Magnetization curves of an Ising model on the square lattice, with J₁, J₃ and J₄

The infinite square lattice consists of the integer points (x, y), with metric R² = x² + y². Each site has a spin σ = ±1, and H = Σ J σᵢσⱼ, counting each pair once, with couplings labelled by symmetry class.

class | R² | example | pairs per site
1 | 1 | (0,0) to (1,0) | 2
3 | 4 | (0,0) to (2,0) | 2
4 | 5 | (0,0) to (2,1) | 4

Bound the least energy per site E₀ at each magnetization M from 0 to 1, for (J₁, J₃, J₄) = (20, 9, 2), (12, 1, 3), (4, 2, −1), (5, −1, −1) and (−5, 2, 1).

With spatial averages M = ⟨σ⟩ and C = ⟨σᵢσⱼ⟩, the energy per site is E = 2J₁C₁ + 2J₃C₃ + 4J₄C₄. An inequality that holds in every state of a small cluster can be averaged over all the cluster's symmetry images. That makes it a linear constraint on these moments in any configuration, periodic or not. Below, a, b, c, … are the values on a cluster's sites, in order, and brackets give the classes of their pairs. Coexisting domains of two structures attain the chord between their points (M, E). Kanamori's method proves a chord to be E₀ by writing E minus the chord as a sum of nonnegative terms.

For (20, 9, 2), E = 40C₁ + 18C₃ + 8C₄. A search of periodic cells suggests these structures, with moments (M, C₁, C₃, C₄):
I: σ = −1 only where x + y ≡ 0 mod 2 (2-site √2×√2 cell); (0, −1, 1, −1); E = −30
II: σ = −1 only where x − y ≡ 0 mod 3 (3-site cell); (1/3, −1/3, −1/3, 1/3); E = −50/3
III: σ = −1 only where x − y ≡ 0 mod 4 (4-site cell); (1/2, 0, 0, 0); E = 0
IV: σ = +1 everywhere; (1, 1, 1, 1); E = 66

On the pair a (0,0), b (1,0) [in class 1], L₁ = ⟨(1−a)(1−b)⟩ = 1 − 2M + C₁ ≥ 0.
On the straight row a (0,0), b (1,0), c (2,0) [ab, bc in class 1; ac in 3], ⟨(a+b+c)²⟩ = 3 + 4C₁ + 2C₃ ≥ 1, as the sum is odd, so L₂ = 1 + 2C₁ + C₃ ≥ 0.
On a (−1,0), b (0,0), c (1,0), d (0,2) [ab, bc in 1; ac, bd in 3; ad, cd in 4], ⟨(a+b+c+d−1)²⟩ = 5 − 8M + 4C₁ + 4C₃ + 4C₄ ≥ 1, so L₃ = 1 − 2M + C₁ + C₃ + C₄ ≥ 0.
Chord I–II is exact, as E − (40M − 30) = 12L₁ + 10L₂ + 8L₃ ≥ 0.
On (0,0), (2,0) [in class 3], L₄ = ⟨(1−a)(1−b)⟩ = 1 − 2M + C₃ ≥ 0.
Chord II–III is exact, as E − (100M − 50) = 32L₁ + 8L₃ + 10L₄ ≥ 0.
On (0,0), (2,1) [in class 4], L₅ = ⟨(1−a)(1−b)⟩ = 1 − 2M + C₄ ≥ 0.
Chord III–IV is exact, as E − (132M − 66) = 40L₁ + 18L₄ + 8L₅ ≥ 0.

So in a field, with energy E − hM, M = 0 for 0 < h < 40, M = 1/3 for 40 < h < 100, M = 1/2 for 100 < h < 132 and M = 1 for h > 132. A linear program at fixed M also bounds E₀, starting from the range that the one-site moment leaves each term alone (Fréchet's inequalities). The table gives its bound at the M of I, II and III as larger clusters are admitted, and the worst gap there, relative to the 30 by which I beats a random arrangement with the same M, which has E = 0.

M | 0 | 1/3 | 1/2 | gap
each term alone (Fréchet) | −66 | −22 | 0 | 120%
plus L on ≤ 3 sites | −30 | −22 | 0 | 18%
plus L on ≤ 4 sites | −30 | −50/3 | 0 | 0

For (12, 1, 3), E = 24C₁ + 2C₃ + 12C₄. The candidates are:
I: M = 0, E = −34
III: M = 1/2, E = 0
IV: M = 1, E = 38

Chord I–III is exact, as E − (68M − 34) = 22L₁ + 2L₃ + 10L₅ ≥ 0.
Chord III–IV is exact, as E − (76M − 38) = 24L₁ + 2L₄ + 12L₅ ≥ 0.
So M = 0 for 0 < h < 68, M = 1/2 for 68 < h < 76 and M = 1 for h > 76.

For (4, 2, −1), E = 8C₁ + 4C₃ − 4C₄. The candidates are:
V: σ = −1 only where 2x + y ≡ 0, 1 mod 4 (4-site cell); (0, −1/2, 0, 1/2); E = −6
II: M = 1/3, E = −16/3
IV: M = 1, E = 8

On (0,0), (2,0), (1,2) [ab in 3; ac, bc in 4], (a+b−c)² ≥ 1 gives L₆ = 1 + C₃ − 2C₄ ≥ 0.
On a (−1,−1), b (0,0), c (1,0), d (0,1) [bc, bd in 1; ab, cd in a further class 2, with R² = 2; ac, ad in 4], ⟨(b+c+d−a−1)²⟩ = 5 − 4M + 4C₁ − 4C₄ ≥ 1, so L₇ = 1 − M + C₁ − C₄ ≥ 0.
Chord V–II is exact, as E − (2M − 6) = 3L₂ + L₆ + 2L₇ ≥ 0.
Chord II–IV is exact, as E − (20M − 12) = 8L₁ + 2L₄ + 2L₆ ≥ 0.
So M = 0 for 0 < h < 2, M = 1/3 for 2 < h < 20 and M = 1 for h > 20.

For (5, −1, −1), E = 10C₁ − 2C₃ − 4C₄. The candidates are:
I: M = 0, E = −8
VI: σ = −1 only where 2x + y ≡ 0 mod 4 (4-site cell); (1/2, 0, 1/2, 1/2); E = −3
IV: M = 1, E = 4

On (0,0), (2,0), (0,1) [ac in 1; ab in 3; bc in 4], (a−b+c)² ≥ 1 gives L₈ = 1 + C₁ − C₃ − C₄ ≥ 0.
On a (0,0), b (1,0), c (0,1), d (1,1), e (2,1), f (1,2), g (2,2), add these lines, whose means follow the arrows:
  −3(a + b + c + e + f + g) − 6d → −24M
  4(ab + ac + eg + fg) + 3(bd + cd + de + df) → 28C₁
  −2(bf + ce) → −4C₃
  −3(ae + af + bg + cg) → −12C₄
  3(bc + ef) − (ad + dg) − 2(be + cf) → 0, in class 2
Over 2⁷ states the least sum is −20, so L₉ = 5 − 6M + 7C₁ − C₃ − 3C₄ ≥ 0.
Chord I–VI is exact, as E − (10M − 8) = 2L₁ + L₈ + L₉ ≥ 0.
Chord VI–IV is exact, as E − (14M − 10) = 6L₁ + 2L₇ + 2L₈ ≥ 0.
So M = 0 for 0 < h < 10, M = 1/2 for 10 < h < 14 and M = 1 for h > 14.

For (−5, 2, 1), E = −10C₁ + 4C₃ + 4C₄. The candidates are:
VII: σ = −1 only where y ≡ 0, 1 mod 4 (4-site cell); (0, 1/2, 0, −1/2); E = −7
VIII: σ = −1 only where 4x − y ≡ 0, 1, 4, 5 mod 15 (15-site cell); (7/15, 7/15, −1/15, −1/15); E = −26/5
IV: M = 1, E = −2

On the sites of L₂, (a−b+c)² ≥ 1 gives L₁₀ = 1 − 2C₁ + C₃ ≥ 0.
On the sites of L₇, ⟨(a−b+c+d−1)²⟩ = 5 − 4M − 4C₁ + 4C₄ ≥ 1, so L₁₁ = 1 − M − C₁ + C₄ ≥ 0.
On a (1,−1), b (−1,0), c (0,0), d (1,0), e (2,0), f (3,0), g (0,1), k (1,1), l (2,1), m (0,2), o (1,2), p (2,2), add:
  −2(b + c + e + f + g + l) − 4(a + m + p) → −24M
  −2(ad + bc + cd + de + dk + ef + gm + lp + mo + op) − 3(gk + kl) − 4ko → −30C₁
  4(ce + mp) + 2(ak + cm + ep + gl) → 16C₃
  2(ab + af + ag + al + bk + bm + cl + co + eg + eo + fk + fp) + dm + dp → 26C₄
  2(go + lo) + km + kp − (dg + dl) − 2(ck + ek) → 0, in class 2
  2(cp + em) − 2(bo + fo) → 0, in a further class 5, with R² = 8
Over 2¹² states the least sum is −28, so L₁₂ = 14 − 12M − 15C₁ + 8C₃ + 13C₄ ≥ 0.
Chord VII–VIII is exact, as E − ((27/7)M − 7) = (20/7)L₁₀ + (15/7)L₁₁ + (1/7)L₁₂ ≥ 0.
Chord VIII–IV is exact, as E − (6M − 8) = 2L₅ + 4L₁₀ + 2L₁₁ ≥ 0.
So M = 0 for 0 < h < 27/7, M = 7/15 for 27/7 < h < 6 and M = 1 for h > 6. At M = 0 the linear program's bound, with Fréchet's inequalities always kept, drops from −7 to −298/29 without L₁₀, −106/13 without L₁₁ and −15/2 without L₁₂. No other single L matters there.

The searches whose results were kept took 0.5 s.